Ranking seven arrangements of Li₂H₂⁶⁺ at R = 2 bohr

Two electrons move in the continuum around fixed charges Z = 3, 3, 1 and 1. In atomic units Ĥ is the sum of h = −∇²/2 − ΣZ/r for each electron and the Coulomb energies among the electrons and among the centres. With R = 2, the shapes are:
(a) H(1), Li(1), Li(2) and H(2) lie on a line in that order, with spacing R (D∞h)
(b) Li(1), H(1), H(2) and Li(2) lie on a line in that order, with spacing R (D∞h)
(c) Li(1), H(1), Li(2) and H(2) lie on a line in that order, with spacing R (C∞v)
(d) Li(1), Li(2), H(1) and H(2) lie on a line in that order, with spacing R (C∞v)
(e) Li(1), H(1), Li(2) and H(2) go round a square of side R (D2h, in the xy plane, with Li(1) at (1.41, 0, 0) and H(1) at (0, 1.41, 0))
(f) H(1), Li(1), H(2) and Li(2) go round a rhombus of side R, whose angle at H(1) is 60° (D2h, in the xy plane, with H(1) at (1.73, 0, 0) and Li(1) at (0, 1.00, 0))
(g) Li(1), H(1), Li(2) and H(2) go round a rhombus of side R, whose angle at Li(1) is 60° (D2h, in the xy plane, with Li(1) at (1.73, 0, 0) and H(1) at (0, 1.00, 0))
How are their lowest singlets and triplets ordered?

Bounds are rounded outwards (lower ones down, upper ones up). Widths come from the printed bounds.

Each shape's own Coulomb energy, and certified bounds on its lowest one-electron levels, are:

shape | centres' energy | lower bounds on the levels of h
(a) | 2·3/2 + 9/2 + 2·3/4 + 1/6 ≈ 9.167 | 1σg −6.849, 1σu −6.669, 2σg −3.539
(b) | 1/2 + 2·3/2 + 2·3/4 + 9/6 = 6.5 | 1σg −5.761, 1σu −5.761, 2σg −3.229
(c) | 3·3/2 + 1/4 + 9/4 + 3/6 = 7.5 | 1σ −6.260, 2σ −5.929, 3σ −3.561
(d) | 1/2 + 3/2 + 9/2 + 2·3/4 + 3/6 = 8.5 | 1σ −6.784, 2σ −6.411, 3σ −3.440
(e) | 4·3/2 + 1/2.828 + 9/2.828 ≈ 9.536 | 1ag −6.598, 1b₃u −6.564, 2ag −4.048
(f) | 4·3/2 + 9/2 + 1/3.464 ≈ 10.789 | 1ag −7.132, 1b₂u −6.918, 1b₃u −4.018
(g) | 1/2 + 4·3/2 + 9/3.464 ≈ 9.098 | 1ag −6.394, 1b₃u −6.384, 2ag −4.109

The electrons' repulsion is positive, so filling those levels gives a lower bound, called bare. Bazley's bound restores part of the repulsion, by the Cauchy–Schwarz inequality 1/r₁₂ ≥ (Q r₁₂ Q)⁻¹ on a set Q of orbital pairs. Correlated Gaussians give the upper bound. If that lies below Bazley's bound ρ on the next level of the same symmetry (or a later one, if several are treated together), their residual, weighted by the inverse kinetic energy, gives a third lower bound (Temple and Lehmann). The lowest singlet has no node and so is totally symmetric, while for other spins the lower bounds are taken over every symmetry and Gaussians are tried in the likeliest. The leading configurations' weights are uncertified. Energies below include the centres' own, unrounded. Each enclosure's width is divided by the difference between the table's highest and lowest upper bounds, and braces group overlapping enclosures.

singlet | lowest found | bare | Bazley | best enclosure | width
(a) | ¹Σg⁺ (1σg)² 64% | −4.532 | −3.873 | [−3.8619398, −3.8619033] | 0.0018%
(b) | ¹Σg⁺ (1σg)² 50% | −5.022 | −4.855 | [−4.84198362, −4.84197950] | 0.00020%
(c) | ¹Σ⁺ 1σ 2σ over 99% | −5.020 | −4.437 | [−4.4232613, −4.4232403] | 0.0010%
(d) | ¹Σ⁺ 1σ 2σ 69% | −5.068 | −4.218 | [−4.2033384, −4.2032684] | 0.0034%
(e) | ¹Ag (1ag)² 53% | −3.661 | −3.265 | [−3.2553655, −3.2553433] | 0.0011%
(f) | ¹Ag (1ag)² 67% | −3.476 | −2.784 | [−2.7736150, −2.7735551] | 0.0029%
(g) | ¹Ag (1ag)² 50% | −3.690 | −3.385 | [−3.3682650, −3.3682523] | 0.00061%

So (b) < (c) < (d) < (a) < (g) < (e) < (f), with (b) the lowest of these by at least 0.41871820. Of 21 comparisons with the upper bounds, the bare bounds settle 13, Bazley's 21 and the best 21. Without the centres' energy the order is (f) < (a) < (e) < (d) < (g) < (c) < (b).

triplet | lowest found | bare | Bazley | best enclosure | width
(a) | ³Σu⁺ 1σg 1σu over 99% | −4.352 | −3.843 | [−3.83463850, −3.83463166] | 0.00032%
(b) | ³Σu⁺ 1σg 1σu over 99% | −5.022 | −4.855 | [−4.84198265, −4.84197946] | 0.00015%
(c) | ³Σ⁺ 1σ 2σ over 99% | −4.689 | −4.437 | [−4.42324271, −4.42323563] | 0.00034%
(d) | ³Σ⁺ 1σ 2σ over 99% | −4.695 | −4.184 | [−4.17227906, −4.17227032] | 0.00041%
(e) | ³B₃u 1ag 1b₃u over 99% | −3.627 | −3.264 | [−3.25430252, −3.25429566] | 0.00033%
(f) | ³B₂u 1ag 1b₂u over 99% | −3.262 | −2.741 | [−2.73453989, −2.73453092] | 0.00043%
(g) | ³B₃u 1ag 1b₃u over 99% | −3.680 | −3.385 | [−3.36816339, −3.36815643] | 0.00033%

So (b) < (c) < (d) < (a) < (g) < (e) < (f), with (b) the lowest of these by at least 0.41873675. Of 21 comparisons with the upper bounds, the bare bounds settle 17, Bazley's 21 and the best 21. Without the centres' energy the order is (f) < (a) < (e) < (d) < (g) < (c) < (b).